Contact forces on a line: energy bounds for AAABC with masses 3 : 1 : 2

Particles on a continuous line, at zero total momentum, have H = Σpᵢ²/2mᵢ − Σgᵢⱼ δ(xᵢ − xⱼ), with ħ = 1, masses m_A = 3, m_B = 1 and m_C = 2, and couplings g_AA = 0, g_AB = 1, g_AC = 4 and g_BC = 3. Like particles are bosons. Bound the bottom E of the spectrum of AAABC, and test its stability.

Bounds given as decimals are rounded outwards (lower ones down, upper ones up), and decimal values of ε down. Percentages come from the printed numbers.

Pairs. If the kinetic energy is shared out as Σaᵢⱼpᵢⱼ², with pᵢⱼ conjugate to xᵢ − xⱼ, each attractive pair contributes at least −g²/4a. With μ the reduced mass, the naive a = 1/(8μ) drops the pairs' overall motion, and Hall and Post's a = (mᵢ + mⱼ)/(2μΣm) does not. Their optimized version also mixes spectators' momenta into each pᵢⱼ (particles are numbered alphabetically). Percentages are gaps to the best upper bound, relative to its size.
The attractive pairs AB, AC and BC get a = (1/6, 5/48, 3/16) and E ≥ 3 × (−3/2) + 3 × (−192/5) − 12 = −1317/10 (211%), or a = (2/9, 25/144, 3/16) and E ≥ 3 × (−9/8) + 3 × (−576/25) − 12 ≥ −84.50 (99%). With p₁₄ = (p₁ − p₄)/2 + (34/149)(p₂ + p₃) + (38/149)p₅, p₁₅ = (p₁ − p₅)/2 − (11/59)(p₂ + p₃) − (7/59)p₄ and p₄₅ = (p₄ − p₅)/2 − (1/3)(p₁ + p₂ + p₃), the shares can be a = (0.13308, 0.33252, 0.37732), rounded down, and E ≥ −47.69 (13%).

Orderings. Cut space into the orderings of the particles, and split each contact's g into shares y and y′ for the two orderings that meet there. In one ordering, give the particles numbers u that step up by y from left to right. Completing the squares |∂ᵢΨ + 2mᵢuᵢΨ|², with Σmu shifted to 0, absorbs those shares and leaves the energy ε = −2[Σmu² − (Σmu)²/Σm], so E ≥ min ε. One choice is y = g/2. Another is Barta's, 2mᵢuᵢ = −∂ᵢ ln ψ for ψ = exp(−Σκᵢⱼ|xᵢ − xⱼ|) with κ = μg, and then ε is ψ's local energy. Mirror images are counted together.
Here κ = 0 (AA), 3/4 (AB), 24/5 (AC) and 2 (BC).
ordering | ε for y = g/2 | 2mu from ψ | its ε
AAABC | −105/8 | −111/20, −111/20, −111/20, 1/4, 82/5 | −82.68
AAACB | −249/8 | −111/20, −111/20, −111/20, 62/5, 17/4 | −62.88
AABAC | −659/24 | −111/20, −111/20, −5/4, −81/20, 82/5 | −81.03
AABCA | −537/8 | −111/20, −111/20, −5/4, 34/5, 111/20 | −27.75
AACAB | −1979/24 | −111/20, −111/20, 14/5, 81/20, 17/4 | −24.00
AACBA | −585/8 | −111/20, −111/20, 14/5, 11/4, 111/20 | −21.15
ABAAC | −539/24 | −111/20, −11/4, −81/20, −81/20, 82/5 | −81.63
ABACA | −2219/24 | −111/20, −11/4, −81/20, 34/5, 111/20 | −28.35
ACAAB | −1739/24 | −111/20, −34/5, 81/20, 81/20, 17/4 | −31.20
BAAAC | −347/24 | −17/4, −81/20, −81/20, −81/20, 82/5 | −84.48
Halving is limited by ABACA, where u = (0, 1/2, 1, 3, 5) and E ≥ −2[385/4 − (49/2)²/12] = −2219/24 (118%). Barta's choice is limited by BAAAC, and gives E ≥ −84.48 (99%).

Best shares. Maximizing min ε, with y + y′ ≥ g at each contact, is a convex problem, whose solution is rounded here. The last column compares its multipliers with the orderings' probabilities in the best one-term trial state, each rounded so that they add up to 1.
ordering | y | ε | probability
AAABC | 0, 0, 0.65, 3.05 | −44.81 | 0.055 / 0.038
AAACB | 0, 0, 3.17, −0.05 | −44.75 | 0.143 / 0.120
AABAC | 0, 0.25, 0.35, 3.2 | −44.53 | 0.061 / 0.043
AABCA | 0, 0.2, 2.07, 0.8 | −44.81 | 0.065 / 0.080
AACAB | 0, 1.83, 0.83, 1.1 | −44.60 | 0.153 / 0.179
AACBA | 0, 2.1, 0.93, −0.1 | −44.74 | 0.079 / 0.104
ABAAC | −0.12, 0.75, 0, 3.31 | −44.70 | 0.075 / 0.056
ABACA | −0.21, 0.8, 1.9, 0.69 | −44.56 | 0.081 / 0.104
ACAAB | 0.54, 2.17, 0, 1.21 | −44.70 | 0.152 / 0.179
BAAAC | 1.12, 0, 0, 3.46 | −44.79 | 0.136 / 0.097
So E ≥ −44.81, and with six decimals in y, E ≥ −44.70 (5.5%, 0.1 s).

Upper bounds. The state exp(−Σ c × gap between neighbours) is continuous if each rate c depends only on the two groups that the gap separates, and an ordering then has weight Π1/c, as does its mirror image.
Barta's ψ has c = 111/20 (A|AABC), 17/4 (B|AAAC), 82/5 (C|AAAB), 111/10 (AA|ABC), 83/10 (AB|AAC), 247/20 (AC|AAB) and 333/20 (BC|AAA), and the weighted mean of its unrounded ε gives E ≤ −38.95. Rates (7.6, 4.4, 14, 13, 10, 13, 15) give −41.71, and a sum of six such terms gives −42.36 (6.1 s).

Result. The same method bounds the fragments, whose energies are the break-up thresholds. For the whole cluster, −44.70 ≤ E ≤ −42.36. The thresholds obey E(AAAC) ≥ −34.33, E(AABC) ≥ −29.10, E(AAC) + E(AB) ≥ −21.71 and E(ABC) + E(AA) ≥ −14.95, and the rest are no lower than the last, so AAABC is stable by at least 8.0.